Anticommutators of three-fermion operators for the Hubbard model on an infinite decorated chain of three sites per cell

The number of electrons is free. h is the hopping below for each spin, plus U(n↑ − ½)(n↓ − ½) on each site of one cell. H is the sum of h over all shifts of the site numbers by multiples of 3. Enclose the ground-state energy per cell, e₀, for
  (a) the hopping (−2c₁†c₃ − c₁†c₅ − 2c₂†c₃ − 3c₂†c₆ + h.c.), with U = 32, 32, 16 site by site
  (b) the hopping (−3c₁†c₃ − 4c₁†c₅ − 3c₂†c₃ − 2c₂†c₆ + h.c.), with U = 32, 32, 24 site by site
  (c) the hopping (−c₁†c₃ − 4c₁†c₅ − 4c₂†c₃ − c₂†c₆ + h.c.), with U = 24
  (d) the hopping (−2c₁†c₃ − 3c₁†c₅ − 3c₂†c₃ − 3c₂†c₆ + h.c.), with U = 8

Bounds are rounded outwards (lower ones down, upper ones up). Percentages come from the rounded numbers as printed.

(a) For the annihilator χ of one site and spin, let ζ = 2n − 1 for the opposite spin there. Let η be (U/8)ζχ plus each neighbour's annihilator times a share of that bond's hopping. Then η†η + ηη† is the number r², the sum of the squared coefficients. With A = rχ + η and B = rχ − η, A†A + BB† = 2r(r + K), where K is the site's shares of the bonds plus half its interaction. So K ≥ −r. Take, for one translate of each site,
  at c₁, η = 4ζc₁ − (3/2)c₃ − (1/2)c₅, r² = 16 + 9/4 + 1/4 = 37/2
  at c₅, η = 4ζc₅ − (1/2)c₁ − (3/2)c₆ − 2c₉, r² = 16 + 1/4 + 9/4 + 4 = 45/2
  at c₆, η = 2ζc₆ − c₂ − (1/2)c₄ − (1/2)c₅, r² = 4 + 1 + 1/4 + 1/4 = 11/2
Each bond's two shares add up to its hopping, so H is the sum of the K over sites and spins, and e₀ ≥ −2(√74/2 + 3√10/2 + √22/2) = −3√10 − √22 − √74 ≥ −22.7796.

For an upper bound, use a product of dimers, between which hopping has mean 0. A dimer with hopping t and repulsions U and U′ has the ground-state energy −√(4t² + (U + U′)²/16), and a lone electron has −U/4. Take the dimer 2–6 in every cell, and one electron on each remaining site. Then e₀ ≤ −√(36 + 144) − 8 = −8 − 6√5 ≤ −21.4164.

Hence −22.7796 ≤ e₀ ≤ −21.4164, a gap of 96% of the trial energy's depth below the level of separate atoms (at −20).

(b) Take, for one translate of each site,
  at c₁, η = 4ζc₁ − (3/2)c₃ − 2c₅, r² = 16 + 9/4 + 4 = 89/4
  at c₅, η = 4ζc₅ − 2c₁ − (3/2)c₆ − c₉, r² = 16 + 4 + 9/4 + 1 = 93/4
  at c₆, η = 3ζc₆ − c₂ − (3/2)c₄ − (3/2)c₅, r² = 9 + 1 + 9/4 + 9/4 = 29/2
So e₀ ≥ −2(√89/2 + √93/2 + √58/2) = −√58 − √89 − √93 ≥ −26.6935.

Take the dimers 1–5, 2–3 and 4–6, repeated every six sites. Averaging over two cells, e₀ ≤ (−√(64 + 256) − √(36 + 196) − √(36 + 196))/2 = −4√5 − 2√58 ≤ −24.1758.

Hence −26.6935 ≤ e₀ ≤ −24.1758, a gap of 116% of the trial energy's depth below the level of separate atoms (at −22).

(c) Take, for one translate of each site,
  at c₁, η = 3ζc₁ − (1/2)c₃ − 2c₅, r² = 9 + 1/4 + 4 = 53/4
  at c₅, η = 3ζc₅ − 2c₁ − 2c₆ − (1/2)c₉, r² = 9 + 4 + 4 + 1/4 = 69/4
  at c₆, η = 3ζc₆ − (1/2)c₂ − (1/2)c₄ − 2c₅, r² = 9 + 1/4 + 1/4 + 4 = 27/2
So e₀ ≥ −2(√53/2 + √69/2 + 3√6/2) = −3√6 − √53 − √69 ≥ −22.9353.

Take the dimers 1–3, 4–8 and 5–6, repeated every six sites. Averaging over two cells, e₀ ≤ (−√(4 + 144) − √(64 + 144) − √(64 + 144))/2 = −4√13 − √37 ≤ −20.5049.

Hence −22.9353 ≤ e₀ ≤ −20.5049, a gap of 97% of the trial energy's depth below the level of separate atoms (at −18).

(d) Take, for one translate of each site,
  at c₁, η = ζc₁ − c₃ − c₅, r² = 1 + 1 + 1 = 3
  at c₅, η = ζc₅ − 2c₁ − 2c₆ − 2c₉, r² = 1 + 4 + 4 + 4 = 13
  at c₆, η = ζc₆ − c₂ − c₄ − c₅, r² = 1 + 1 + 1 + 1 = 4
So e₀ ≥ −2(√3 + √13 + 2) = −4 − 2√3 − 2√13 ≥ −14.6753.

Take the dimers 1–3, 4–8 and 5–6, repeated every six sites. Averaging over two cells, e₀ ≤ (−√(16 + 16) − √(36 + 16) − √(36 + 16))/2 = −2√2 − 2√13 ≤ −10.0395.

Hence −14.6753 ≤ e₀ ≤ −10.0395, a gap of 115% of the trial energy's depth below the level of separate atoms (at −6).